A two-dimensional donor with Rashba and Dresselhaus couplings, in a Zeeman field

In effective atomic units, H = ½p² + 0.75σ_xp_y − 0.25σ_yp_x − 0.1σ_z − 1/r, with Pauli matrices σ. The Rashba and Dresselhaus constants are 0.5 and 0.25, with x along [110]. Enclose E, the lowest level with J_z = L_z + σ_z/2 ≡ 1/2 mod 2, in the 2D continuum.

Bounds, including intermediate ones, are rounded outwards (lower ones down, upper ones up), and each ε up to which W ≥ 0 is proved is rounded down. Gaps and percentages come from the printed numbers.

Without the attraction, H₀ has the lowest band ½p² − √((0.75p_y)² + (0.25p_x)² + 0.1²). At its minimum the spin makes an angle with the field whose cosine is 8/45, and the energy is E₀ = −0.75²/2 − 0.1²/1.125 ≈ −0.29014.

Absorbing the coupling into a matrix gauge field costs at most (0.0625 + 0.5625)/2, so the diamagnetic inequality gives E ≥ −2 − 0.3125 − 0.1 = −2.4125. Giving 0.36p² to the attraction puts its lowest level in this sector, n = 1/2, at −2/0.72. Then the band of H₀ − 0.36p² starts at −0.75²/0.56 − 0.28·0.1²/1.125 ≥ −1.007. Together, E ≥ −3.785. From above, the trial function e^(−λr) with n, m, spin = 1/2, 0, ↑ has ⟨H⟩ = 0.5λ² − 2λ − 0.1, and λ = 2 gives E ≤ −2.1.

To prove E ≥ ε, show that H − ε has no negative eigenvalue. For a share t of the kinetic energy, write H − ε = [t(p² + λ²)/2 − 1/r] + W. The bracket is diagonal in the Sturmians, which are Coulomb functions with the common exponent λ and ⟨1/r⟩ = 1. Its entries are tλn − 1, with n = radial nodes + |m| + ½, so only the first few are negative. If W ≥ 0, then W ≥ WP(PWP)⁻¹PW for any projector P (Aronszajn), and with P on a few Sturmians that leaves a finite matrix. For one function φ, with w = ⟨s, Wφ⟩ on each Sturmian s, the determinant changes sign, so that one negative eigenvalue is lifted, if ⟨φ, Wφ⟩ + Σw²/(tλn − 1) < 0. Sturmians left out of a table have w = 0.

Take t = 0.67, λ = 2.2 and ε = −2.5. Then the band of H₀ − 0.335p² starts at −0.75²/0.66 − 0.33·0.1²/1.125 ≥ −0.85521. That is at least ε + tλ²/2 = −0.8786, so W ≥ 0. For the single Sturmian φ with n, m, spin = 1/2, 0, ↑,
  Wφ = [0.363/r + 0.08 + 0.75σ_xp_y − 0.25σ_yp_x − 0.1σ_z]φ.
The table has each operator's element between s and φ at λ = 1. By scaling, w is their sum with the weights 0.08/2.2 ≈ 0.036364, 0.75, −0.25 and −0.1/2.2 ≈ −0.045455, plus 0.363 for s = φ.
s (n, m, spin) | overlap | σ_xp_y | σ_yp_x | σ_z | w | tλn − 1 | w²/(tλn − 1)
1/2, 0, ↑ | 1/2 | 0 | 0 | 1/2 | 0.35845 | −0.263 | −0.48854
3/2, 0, ↑ | −1/2 | 0 | 0 | −1/2 | 0.0045455 | 1.211 | 1.71e-5
3/2, 1, ↓ | 0 | √2/4 | −√2/4 | 0 | 0.35355 | 1.211 | 0.10322
3/2, −1, ↓ | 0 | −√2/4 | −√2/4 | 0 | −0.17678 | 1.211 | 0.025806
The last column and ⟨φ, Wφ⟩ = 0.35845 add up to −0.0010 < 0. That lifts the bracket's only negative entry, so E ≥ −2.5.

A mixture φ = Σ c·s does better, at t = 0.55, λ = 2.5 and ε = −2.4. Then the band of H₀ − 0.275p² starts at −0.75²/0.9 − 0.45·0.1²/1.125 = −0.629. That covers ε + tλ²/2 = −0.68125. With ⟨X⟩ for ⟨s, Xφ⟩ at λ = 2.5,
  w = ⟨s, Wφ⟩ = 1.125·n·c − 0.725⟨1⟩ + 0.75⟨σ_xp_y⟩ − 0.25⟨σ_yp_x⟩ − 0.1⟨σ_z⟩.
s (n, m, spin) | c | ⟨1⟩ | ⟨σ_xp_y⟩ | ⟨σ_yp_x⟩ | ⟨σ_z⟩ | w | tλn − 1 | w²/(tλn − 1)
1/2, 0, ↑ | 15 | 3.2000 | −1.0607 | 0.35355 | 3.2000 | 4.9136 | −0.3125 | −77.259
3/2, 0, ↑ | −1 | −3.6000 | 0 | 0 | −3.6000 | 1.2825 | 1.0625 | 1.5481
3/2, 1, ↓ | −2 | −1.2000 | 5.3033 | −5.3033 | 1.2000 | 2.6783 | 1.0625 | 6.7513
3/2, −1, ↓ | 1 | 0.60000 | −5.3033 | −5.3033 | −0.60000 | −1.3392 | 1.0625 | 1.6880
5/2, 0, ↑ | 0 | 0.400000 | 1.06066 | −0.353553 | 0.400000 | 0.55388 | 2.4375 | 0.126
5/2, 1, ↓ | 0 | 0.69282 | −0.61237 | 0.61237 | −0.69282 | −1.0454 | 2.4375 | 0.448
5/2, −1, ↓ | 0 | −0.34641 | 0.61237 | 0.61237 | 0.34641 | 0.52269 | 2.4375 | 0.112
5/2, 2, ↑ | 0 | 0 | −1.73205 | −1.73205 | 0 | −0.86603 | 2.4375 | 0.308
5/2, −2, ↑ | 0 | 0 | −0.86603 | 0.86603 | 0 | −0.86603 | 2.4375 | 0.308
Here Σ cw = 65.73 and the last column sums to −65.97. Their total is negative, so E ≥ −2.4.

Now P takes all Sturmians with n ≤ N. The upper bound is Rayleigh–Ritz's in the same shells, with its own λ, and both are checked in interval arithmetic.
N | functions | λ | t | lower | upper | gap/binding | seconds, given λ
1/2 | 1 | 2.2 | 0.67 | −2.50 | −2.10 | 0.19 | 0.009
3/2 | 4 | 2.2 | 0.65 | −2.3930 | −2.376 | 0.0081 | 0.009
5/2 | 9 | 2.2 | 0.65 | −2.38933 | −2.38851 | 3.9e-4 | 0.009
9/2 | 25 | 2.2 | 0.65 | −2.3891609 | −2.3891597 | 5.7e-7 | 0.01
With E₀ = −2089/7200, the binding energy obeys 2.0990208 ≤ E₀ − E ≤ 2.0990221, and relative gaps use its lower end. The earlier lower bounds fall short of the best upper one by 1.1% (diamagnetic inequality), 66% (shared kinetic energy), 5.3% (one-function projection) and 0.52% (mixture).

Perturbation theory from −2 adds −0.1 at first order, and −0.3125 (|m| = 1) at second order. Its total, −2.4125, is below the best lower bound by 1.1% of the binding energy.

At N = 5/2 and λ = 2.2, a small t leaves more Sturmians with tλn < 1, and a large t makes W ≥ 0 fail sooner:
t | 1/(tλ) | W ≥ 0 is proved up to ε = | lower
0.07 | 6.49 | −0.481 | none found
0.2 | 2.27 | −0.843 | −2.3958
0.4 | 1.14 | −1.443 | −2.3903
0.65 | 0.699 | −2.380 | −2.38933
0.82 | 0.554 | −3.549 | −3.55

The best Ritz function's moments (uncertified), with the first trial's in brackets, are ⟨1/r⟩ ≈ 4.04 (4.00), ⟨r⟩ ≈ 0.493 (0.500), ⟨σ_xp_y⟩ ≈ −0.701 (0), ⟨σ_yp_x⟩ ≈ 0.198 (0) and ⟨σ_z⟩ ≈ 0.832 (1.00). The weights of abs(m) = 0, 1 and 2 are 0.9134, 0.0840 and 0.0026.

Varying a factor on the coupling:
factor | E₀ | binding at least | at most
0.3 | −0.1 | 2.0261 | 2.0262
0.7 | −0.1560 | 2.0861 | 2.0862
1 | −0.2901 | 2.0990 | 2.0991
1.4 | −0.5558 | 2.1084 | 2.1086

The sector's lowest level of H + gσ_z is concave in g, and its slope is the mean ⟨σ_z⟩. So the chords between lower bounds at ±g and E ≤ −2.3891597 enclose that mean.
g | lower at g | lower at −g | mean ≥ | ≤
0.03 | −2.3642974 | −2.4142044 | 0.8287 | 0.8349
0.003 | −2.3866663 | −2.3916573 | 0.8311 | 0.8326
0.0003 | −2.3889114 | −2.3894105 | 0.8276 | 0.8360